The best shape of cluster for the t–J–V model on the simple cubic lattice at n = 3/4

Spin-½ electrons move on an infinite three-dimensional lattice, and the operators c are projected so that no site is doubly occupied. The bond vectors, in the lattice basis, are (1,0,0), (0,1,0), (0,0,1). Each site has six bonds.

  H = Σ_bonds [−t T_ij + V n_i n_j + J(S_i·S_j − (1/4) n_i n_j)],

with T_ij = Σ_σ (c†_iσ c_jσ + h.c.), n_i = n_i↑ + n_i↓ and S_i the spin at i. Here t = 1, V = 0.5 and J = 0.3. There are n = 3/4 electrons per site, and e is the ground-state energy per site.

Which of these clusters of eight sites gives the highest lower bound on e? Sites are named by position, so 100 is the site at (1,0,0).
  (a) 000 001 002 011 111 120 121 122
  (b) 010 011 012 101 111 121 210 211
  (c) 010 011 012 020 022 101 111 121
  (d) 021 101 111 120 121 122 131 221
  (e) 011 012 020 021 101 111 112 120
  (f) 001 002 010 011 012 020 021 111
  (g) 000 001 002 010 011 100 101 111
  (h) 000 001 002 010 011 012 101 111
  (i) 000 001 010 011 100 101 110 111

Bounds are rounded outwards (lower ones down, upper ones up). Gaps come from the printed numbers.

Averaging a ground state over the lattice's symmetries keeps its energy and gives equivalent terms equal means. So if a cluster operator h has the same total coefficient, for each type of term, as one cell of H − μ Σ n_i, then e − 0.75μ = ⟨h⟩, which is at least the lowest level λ of h over all sectors of particle number and Sᶻ. Each bound has its own best μ, and a cluster's means refer to a mixture of the lowest states of h with the right density. A cell has three bonds, so with the sites numbered as listed, equal weights are:
cluster | bonds | shape | weight of a bond | of a site
(a) | 12 23 24 45 57 67 78 | tree | 3/7 | 1/8
(b) | 12 23 25 45 56 58 78 | tree | 3/7 | 1/8
(c) | 12 14 23 27 35 67 78 | tree | 3/7 | 1/8
(d) | 15 23 35 45 56 57 58 | tree | 3/7 | 1/8
(e) | 12 14 16 27 34 38 56 67 | 4-ring, four dangling sites | 3/8 | 1/8
(f) | 12 14 25 34 36 45 47 48 67 | two 4-rings, one dangling site | 1/3 | 1/8
(g) | 12 14 16 23 25 27 45 58 67 78 | three 4-rings, one dangling site | 3/10 | 1/8
(h) | 12 14 23 25 27 36 45 56 58 78 | three 4-rings | 3/10 | 1/8
(i) | 12 13 15 24 26 34 37 48 56 57 68 78 | six 4-rings | 1/4 | 1/8

Upper bounds come from trial states. Uncorrelated sites, filled at random, have energy 459/640. A Fermi sea with one fixed spin direction on each site (a net spin of 0.38 per site) gives e ≤ 0.0356. Separate rods holding 2/3 of the bonds, in matrix-product states of bond dimension 120, give e ≤ −0.0085. A gap is the distance from a lower bound to −0.0085, relative to the energy 459/640 + 0.0085 ≈ 0.7257 gained over the uncorrelated sites.

Each bound is at its best μ. N lists the particle numbers in one optimal mixture, with uncertified probabilities.
cluster | equal weights | optimized weights | gap | N | seconds
(a) | −1.1977 | −0.8621 | 118% | 6 | 0.6
(b) | −1.1659 | −0.7352 | 100% | 6 | 1
(c) | −1.1163 | −0.8212 | 112% | 6 | 1
(d) | −1.1540 | −0.5283 | 72% | 5 (0.30), 6 (0.40), 7 (0.30) | 1
(e) | −0.9514 | −0.7063 | 96% | 5 (0.08), 6 (0.84), 7 (0.08) | 3
(f) | −0.8479 | −0.5993 | 81% | 6 | 0.8
(g) | −0.7777 | −0.6061 | 82% | 6 | 0.7
(h) | −0.8451 | −0.6062 | 82% | 6 | 0.6
(i) | −0.5900 | −0.5900 | 80% | 6 | 0.4

Cluster (d) is best after optimization, while with equal weights (i) is best. More bonds do not settle it: (i) has 12, against 7 in (d). Reweighting helps (d) most, by 0.6257.

The weights of (a), at μ = 5.54, round to
  h = −(T_12 + T_23 + T_67 + T_78)/4 − 1.29(T_24 + T_57)/2 − 0.71 T_45 + 0.48(S_1·S_2 + S_2·S_3 + S_6·S_7 + S_7·S_8)/4 + 0.39(S_2·S_4 + S_5·S_7)/2 + 0.03 S_4·S_5 + 0.67(n_1 n_2 + n_2 n_3 + n_6 n_7 + n_7 n_8)/4 + 0.435(n_2 n_4 + n_5 n_7)/2 + 0.17 n_4 n_5 − 0.85(n_1 + n_3 + n_6 + n_8)/4 − 2.33(n_2 + n_7)/2 − 2.36(n_4 + n_5)/2.
With 0, 1, 2, … electrons the lowest levels are about 0.00, −2.28, −3.87, −4.69, −4.93, −5.013, −5.018, −4.96, −4.65. The proved minimum gives e ≥ −5.0176 + 5.54 × 0.75 = −0.8626. A separate certificate, not shown, has less rounded coefficients, and its own minimum over all particle numbers gives −0.8621.

For (d), at μ = 4, h is the sum over rows of the coefficient times the average of the operators.
operators | equal share | mean at equal shares (uncertified) | optimized coefficient, rounded
T_ij, total −3:
  T_15, T_45, T_56, T_57, T_58 | 5/7 | 0.41 | −2.48
  T_23 | 1/7 | 0.94 | −0.02
  T_35 | 1/7 | 0.29 | −0.5
S_i·S_j, total 0.9:
  S_1·S_5, S_4·S_5, S_5·S_6, S_5·S_7, S_5·S_8 | 5/7 | −0.04 | 0.74
  S_2·S_3 | 1/7 | −0.003 | 0.01
  S_3·S_5 | 1/7 | −0.02 | 0.15
n_i n_j, total 1.275:
  n_1 n_5, n_4 n_5, n_5 n_6, n_5 n_7, n_5 n_8 | 5/7 | 0.27 | 1.04
  n_2 n_3 | 1/7 | 0.04 | −0.04
  n_3 n_5 | 1/7 | 0.14 | 0.275
n_i, total −4:
  n_1, n_4, n_6, n_7, n_8 | 5/8 | 0.93 | −1.19
  n_2 | 1/8 | 0.54 | 0.02
  n_3 | 1/8 | 0.48 | −0.27
  n_5 | 1/8 | 0.34 | −2.56
The levels are about 0.00, −3.08, −3.511, −3.516, −3.526, −3.528, −3.529, −3.529, −3.03. The proved minimum gives e ≥ −3.5295 + 4 × 0.75 = −0.5295. A separate certificate with less rounded coefficients gives −0.5283. Equal weights let ⟨T_23⟩ exceed ⟨T_35⟩ by 0.65, and the optimum brings both to about 0.37.

The gap 0.5198 of (d) splits among the terms of H by the difference of their uncertified means:
term | coefficient per site | mean in the bound | in the best trial state | part of the gap
T_ij | −3 | 0.3734 | 0.2145 | 0.477
S_i·S_j | 0.9 | −0.0929 | −0.0648 | 0.025
n_i n_j | 1.275 | 0.5298 | 0.5438 | 0.018

Two shapes can share H, each adding its own λ. Pairing (d) with (a), (b), (c), (e), (f), (g), (h) or (i) gains nothing at this precision.

Result: −0.5283 ≤ e ≤ −0.0085, a gap of 72%. The lower bound comes from the separate certificate for cluster (d). The best mean-field energy found, 0.0356, is too high by 0.0441 to 0.5639.

With J and V tripled, the optimized bounds become (a) 0.0716, (b) 0.2983, (c) 0.1304, (d) 0.6332, (e) 0.2935, (f) 0.5071, (g) 0.4639, (h) 0.4567 and (i) 0.5019, so the lead is unchanged.